A lower bound worked in full for CNBO, (4e, 4o)

The model geometry is linear, with these bond lengths in Å: B–O 1.20; B–N 1.39; C–N 1.18. H is the Coulomb Hamiltonian of 4 electrons in the 4 natural orbitals of a ¹A₁ CASSCF/def2-SVP solution, with 11 inner orbitals (8 a₁, 1 b₁, 2 b₂) kept full.

Orbitals (C2v labels; main atomic weights):
1 (a₁): σ on C; C 2s 63%, C 2p 35%
2 (b₁): π(C–N); N 2p 66%, C 2p 29%
3 (b₁): π*(C–N); C 2p 69%, N 2p 29%
4 (b₂): π*(C–N); C 2p 71%, N 2p 18%

With E_pq = Σ_σ a†_pσ a_qσ, and leaving out the constant energy of the nuclei and inner orbitals, H = Σ h_pq E_pq + ½ Σ (pq|rs)(E_pq E_rs − δ_qr E_ps). The integrals below, rounded to whole millihartrees (mEh), define this finite model, whose lower bounds say nothing about the continuum. Those not related to them by permutation symmetry are zero.
h₁₁ = −1915, h₂₂ = −1831, h₃₃ = −1546, h₄₄ = −1530, h₂₃ = 94
(11|11) = 638, (22|22) = 545, (33|33) = 553, (44|44) = 590, (11|22) = 365, (11|33) = 484, (11|44) = 572, (22|33) = 506, (22|44) = 407, (33|44) = 490
(12|12) = 20, (13|13) = 70, (14|14) = 112, (23|23) = 140, (24|24) = 9, (34|34) = 21
(11|23) = −110, (12|13) = −35, (22|23) = 79, (23|33) = −3, (23|44) = −69, (24|34) = −7

Enclose its lowest singlet energy E by a trial state and a certificate short enough to check.

Energy bounds are rounded outwards (lower ones down, upper ones up), and floors on eigenvalues and the certificate's constant are rounded down. Gaps come from the printed energies.

The determinant Φ with occupations |2200⟩ has E₀ = 2h₁₁ + 2h₂₂ + (11|11) + (22|22) + 4(11|22) − 2(12|12) = −4889. These orthogonal functions have its spin:
E₃₂²Φ/2, with coupling to Φ (23|23) = 140, lies −2h₂₂ + 2h₃₃ − (22|22) + (33|33) − 4(11|22) + 4(11|33) + 2(12|12) − 2(13|13) = 954 above it
E₄₁²Φ/2, with coupling to Φ (14|14) = 112, lies −2h₁₁ + 2h₄₄ − (11|11) + (44|44) − 4(11|22) + 4(22|44) + 2(12|12) − 2(24|24) = 912 above it
E₃₁²Φ/2, with coupling to Φ (13|13) = 70
E₃₁²E₄₂²Φ/4, with coupling to Φ 0
On Φ and these, H − E₀ has the lower triangle [0; 140, 954; 112, 0, 912; 70, 20, 21, 977; 0, 112, 140, 9, 1798]. The coefficients 1, −0.14, −0.12, −0.06, 0.02 give E ≤ −4889 − 39.0948/1.038 ≤ −4926.66. Full CI, which is numerically exact, gives E ≤ −4926.755, so the correlation energy E₀ − E is 37.755 mEh.

On 4 electrons, H is a sum over pairs of K = (h + h′)/3 + v, where h and h′ act on the pair's two electrons and v is their repulsion. A singlet has on average 3 singlet and 3 triplet pairs. Each costs at least K's lowest eigenvalue for its spin (the D condition). The normalized pair 11 has 2×(−1915)/3 + 638 = −638.7, and 12 has (−1915 − 1831)/3 + 365 ± 20. Here are K's blocks, as rounded lower triangles, each with a floor on its eigenvalues that was proved by exact elimination.
Singlet 11, 22, 23, 33, 44: [−638.7; 20.0, −675.7; −49.5, 156.0, −479.7; 70.0, 140.0, 40.1, −477.7; 112.0, 9.0, −9.9, 21.0, −430.0] ≥ −799.5
Singlet 12, 13: [−863.7; −113.7, −599.7] ≥ −906.0
Singlet 14: at least −464.4
Singlet 24, 34: [−704.3; −44.7, −514.3] ≥ −714.4
Triplet 12, 13: [−903.7; −43.7, −739.7] ≥ −914.7
Triplet 14: at least −688.4
Triplet 23: at least −759.7
Triplet 24, 34: [−722.3; −30.7, −556.3] ≥ −727.9
So E ≥ −3×906.0 − 3×914.7 = −5462.1, a gap of 1418% of the correlation energy.

Holes give the Q condition. The full shell has the Fock elements F₁₁ = −1915 + 638 + 2×365 − 20 + 2×484 − 70 + 2×572 − 112 = 1363, F₂₂ = −1831 + 545 + 2×365 − 20 + 2×506 − 140 + 2×407 − 9 = 1101, F₃₃ = −1546 + 553 + 2×484 − 70 + 2×506 − 140 + 2×490 − 21 = 1736, F₄₄ = −1530 + 590 + 2×572 − 112 + 2×407 − 9 + 2×490 − 21 = 1856 and F₂₃ = −146, and the energy tr(h + F) = −766. Its 4 holes have −F for h and the same repulsion, and form 3 singlet and 3 triplet pairs.
Singlet 11, 22, 23, 33, 44: [−270.7; 20.0, −189.0; −49.5, 180.5, −299.7; 70.0, 140.0, 64.6, −604.3; 112.0, 9.0, −9.9, 21.0, −647.3] ≥ −678.2
Singlet 12, 13: [−436.3; −96.3, −479.0] ≥ −556.4
Singlet 14: −389.0
Singlet 24, 34: [−569.7; −27.3, −686.3] ≥ −692.5
Triplet 12, 13: [−476.3; −26.3, −619.0] ≥ −623.8
Triplet 14: −613.0
Triplet 23: at least −579.7
Triplet 24, 34: [−587.7; −13.3, −728.3] ≥ −729.6
So E ≥ −766 − 3×692.5 − 3×729.6 = −5032.3, a gap of 280%.

Subtracting squares first does better. Let γ_pq = ⟨E_pq⟩ and Γ_pq,rs = Σ_στ ⟨a†_pσ a†_qτ a_sτ a_rσ⟩ = Γ_qp,sr = Γ_rs,pq in a real state, so that ⟨H⟩ = Σ h_pq γ_pq + ½ Σ (pr|qs) Γ_pq,rs. ‖B‖² is ⟨B†B⟩ summed over any spin components, P†_pq = a†_p↑a†_q↓ + a†_q↑a†_p↓ (one term if p = q), and σ_pq = a†_p σ a_q with Pauli's matrices.
s₁ = ‖P†₁₁ + 0.13P†₄₄ − 0.13P†₂₃ + 0.07P†₃₃‖² = 1.0556 − γ₁₁ − 0.0169γ₂₂ − 0.0218γ₃₃ − 0.0169γ₄₄ + 0.0182γ₂₃ + 0.5Γ₁₁,₁₁ + 0.0169Γ₂₃,₂₃ + 0.0169Γ₂₃,₃₂ + 0.00245Γ₃₃,₃₃ + 0.00845Γ₄₄,₄₄ − 0.26Γ₁₁,₂₃ + 0.07Γ₁₁,₃₃ + 0.13Γ₁₁,₄₄ − 0.0182Γ₂₃,₃₃ − 0.0338Γ₂₃,₄₄ + 0.0091Γ₃₃,₄₄
s₂ = ‖E₂₃ + 0.28E₂₂ − 0.28E₁₁ + 0.15E₃₂‖² = 0.0784γ₁₁ + 0.1009γ₂₂ + γ₃₃ + 0.56γ₂₃ + 0.0784Γ₁₁,₁₁ − 0.1568Γ₁₂,₁₂ + 0.0784Γ₂₂,₂₂ + 1.0225Γ₂₃,₃₂ − 0.644Γ₁₂,₁₃ + 0.644Γ₂₂,₂₃ + 0.3Γ₂₂,₃₃
s₃ = ‖σ₂₃ + 0.38σ₁₁ − 0.15σ₃₂‖² = 0.4332γ₁₁ + 0.0675γ₂₂ + 3γ₃₃ − 0.4332Γ₁₁,₁₁ − 2.045Γ₂₃,₂₃ − 1.0225Γ₂₃,₃₂ − 0.646Γ₁₂,₁₃ − 1.292Γ₁₂,₃₁ + 0.9Γ₂₂,₃₃
s₄ = ‖σ₁₁ + 0.68σ₃₃‖² = 3γ₁₁ + 1.3872γ₃₃ − 3Γ₁₁,₁₁ − 1.36Γ₁₃,₁₃ − 2.72Γ₁₃,₃₁ − 1.3872Γ₃₃,₃₃
s₅ = ‖P†₂₃ + 0.88P†₂₂ + 0.13P†₃₃‖² = 2.7913 − 1.7744γ₂₂ − 1.0169γ₃₃ − 2.02γ₂₃ + 0.3872Γ₂₂,₂₂ + Γ₂₃,₂₃ + Γ₂₃,₃₂ + 0.00845Γ₃₃,₃₃ + 1.76Γ₂₂,₂₃ + 0.1144Γ₂₂,₃₃ + 0.26Γ₂₃,₃₃
s₆ = ‖P†₁₁ + 0.13P†₄₄ + 0.11P†₂₂ + 0.08P†₃₃‖² = 1.0354 − γ₁₁ − 0.0121γ₂₂ − 0.0064γ₃₃ − 0.0169γ₄₄ + 0.5Γ₁₁,₁₁ + 0.00605Γ₂₂,₂₂ + 0.0032Γ₃₃,₃₃ + 0.00845Γ₄₄,₄₄ + 0.11Γ₁₁,₂₂ + 0.08Γ₁₁,₃₃ + 0.13Γ₁₁,₄₄ + 0.0088Γ₂₂,₃₃ + 0.0143Γ₂₂,₄₄ + 0.0104Γ₃₃,₄₄
s₇ = ‖σ₁₁ − 0.38σ₂₃ + 0.05σ₃₂‖² = 3γ₁₁ + 0.0075γ₂₂ + 0.4332γ₃₃ − 3Γ₁₁,₁₁ − 0.2938Γ₂₃,₂₃ − 0.1469Γ₂₃,₃₂ + 0.66Γ₁₂,₁₃ + 1.32Γ₁₂,₃₁ + 0.114Γ₂₂,₃₃
s₈ = ‖σ₃₃ − 0.68σ₁₁‖² = 1.3872γ₁₁ + 3γ₃₃ − 1.3872Γ₁₁,₁₁ + 1.36Γ₁₃,₁₃ + 2.72Γ₁₃,₃₁ − 3Γ₃₃,₃₃
s₉ = ‖E₂₁ − 0.98E₁₂‖² = γ₁₁ + 0.9604γ₂₂ + 1.9604Γ₁₂,₂₁ − 1.96Γ₁₁,₂₂
s₁₀ = ‖E₃₄ − 0.93E₂₄‖² = 1.8649γ₄₄ + 0.8649Γ₂₄,₄₂ + Γ₃₄,₄₃ − 1.86Γ₂₄,₄₃

In ⟨H⟩ − 297s₁ − 52s₂ − 75s₃ − 11.7s₄ − 149s₅ − 361s₆ − 20s₇ − 38.3s₈ − 11.6s₉ − 12.2s₁₀, these coefficients change:
constant: −1.0556×297 − 2.7913×149 − 1.0354×361 ≥ −1103.2
γ₁₁: −1915 + 297 − 0.0784×52 − 0.4332×75 − 3×11.7 + 361 − 3×20 − 1.3872×38.3 − 11.6 ≈ −1453.4
γ₂₂: −1831 + 0.0169×297 − 0.1009×52 − 0.0675×75 + 1.7744×149 + 0.0121×361 − 0.0075×20 − 0.9604×11.6 ≈ −1578.83
γ₃₃: −1546 + 0.0218×297 − 52 − 3×75 − 1.3872×11.7 + 1.0169×149 + 0.0064×361 − 0.4332×20 − 3×38.3 ≈ −1802.49
γ₄₄: −1530 + 0.0169×297 + 0.0169×361 − 1.8649×12.2 ≈ −1541.63
γ₂₃: 188 − 0.0182×297 − 0.56×52 + 2.02×149 ≈ 454.45
Γ₁₁,₁₁: 319 − 0.5×297 − 0.0784×52 + 0.4332×75 + 3×11.7 − 0.5×361 + 3×20 + 1.3872×38.3 ≈ 166.64
Γ₁₂,₁₂: 365 + 0.1568×52 ≈ 373.15
Γ₁₂,₂₁: 20 − 1.9604×11.6 ≈ −2.74
Γ₁₃,₁₃: 484 + 1.36×11.7 − 1.36×38.3 ≈ 447.82
Γ₁₃,₃₁: 70 + 2.72×11.7 − 2.72×38.3 ≈ −2.35
Γ₂₂,₂₂: 272.5 − 0.0784×52 − 0.3872×149 − 0.00605×361 ≈ 208.55
Γ₂₃,₂₃: 506 − 0.0169×297 + 2.045×75 − 149 + 0.2938×20 ≈ 511.23
Γ₂₃,₃₂: 140 − 0.0169×297 − 1.0225×52 + 1.0225×75 − 149 + 0.1469×20 ≈ 12.44
Γ₂₄,₄₂: 9 − 0.8649×12.2 ≈ −1.55
Γ₃₃,₃₃: 276.5 − 0.00245×297 + 1.3872×11.7 − 0.00845×149 − 0.0032×361 + 3×38.3 ≈ 404.49
Γ₃₄,₄₃: 21 − 12.2 = 8.8
Γ₄₄,₄₄: 295 − 0.00845×297 − 0.00845×361 ≈ 289.44
Γ₁₁,₂₂: 20 − 0.11×361 + 1.96×11.6 ≈ 3.03
Γ₁₁,₂₃: −70 + 0.26×297 = 7.22
Γ₁₁,₃₃: 70 − 0.07×297 − 0.08×361 = 20.33
Γ₁₁,₄₄: 112 − 0.13×297 − 0.13×361 = 26.46
Γ₁₂,₁₃: −220 + 0.644×52 + 0.646×75 − 0.66×20 ≈ −151.26
Γ₁₂,₃₁: −70 + 1.292×75 − 1.32×20 = 0.5
Γ₂₂,₂₃: 158 − 0.644×52 − 1.76×149 ≈ −137.73
Γ₂₂,₃₃: 140 − 0.3×52 − 0.9×75 − 0.1144×149 − 0.0088×361 − 0.114×20 ≈ 34.4
Γ₂₂,₄₄: 9 − 0.0143×361 ≈ 3.84
Γ₂₃,₃₃: −6 + 0.0182×297 − 0.26×149 ≈ −39.33
Γ₂₃,₄₄: −14 + 0.0338×297 ≈ −3.96
Γ₂₄,₄₃: −14 + 1.86×12.2 ≈ 8.69
Γ₃₃,₄₄: 21 − 0.0091×297 − 0.0104×361 ≈ 14.54
Sharing each, unrounded, among its equal moments gives new integrals, and a new K.
Singlet 11, 22, 23, 33, 44: [−635.65; 3.03, −635.46; 5.11, 9.73, −603.44; 20.33, 34.40, 79.30, −392.68; 26.46, 3.84, −2.80, 14.54, −448.87] ≥ −640.70
Singlet 12, 13: [−640.33; 0.36, −639.82] ≥ −640.52
Singlet 14: at least −314.35
Singlet 24, 34: [−634.70; 11.09, −615.91] ≥ −639.85
Triplet 12, 13: [−634.85; −0.14, −635.12] ≥ −635.18
Triplet 14: at least −538.35
Triplet 23: at least −628.32
Triplet 24, 34: [−631.60; 2.40, −633.51] ≥ −635.14
So E ≥ −1103.2 − 3×640.70 − 3×635.18 = −4930.84, a gap of 11%, and with the short trial state −4930.84 ≤ E ≤ −4926.66.

What each square buys, with the weights optimized afresh each time:
square | E ≥ with those up to it | E ≥ with all but it
s₁ | −5142 | −4990.6
s₂ | −5038.3 | −4936.3
s₃ | −5027.4 | −4994.5
s₄ | −4992.9 | −4930.2
s₅ | −4978.1 | −4976.1
s₆ | −4962.2 | −4973.9
s₇ | −4953.9 | −4948.4
s₈ | −4940.8 | −4942.6
s₉ | −4930.2 | −4940.8
s₁₀ | −4929.2 | −4930.2

A semidefinite program over all squares of aa, a†a† and a†a (DQG) certifies −4927.741 (a gap of 2.6%, in 0.06 s). Adding T1 and T2′, the sums of two squares of cubic operators whose three-electron terms cancel, gives −4926.756 (exact but for rounding).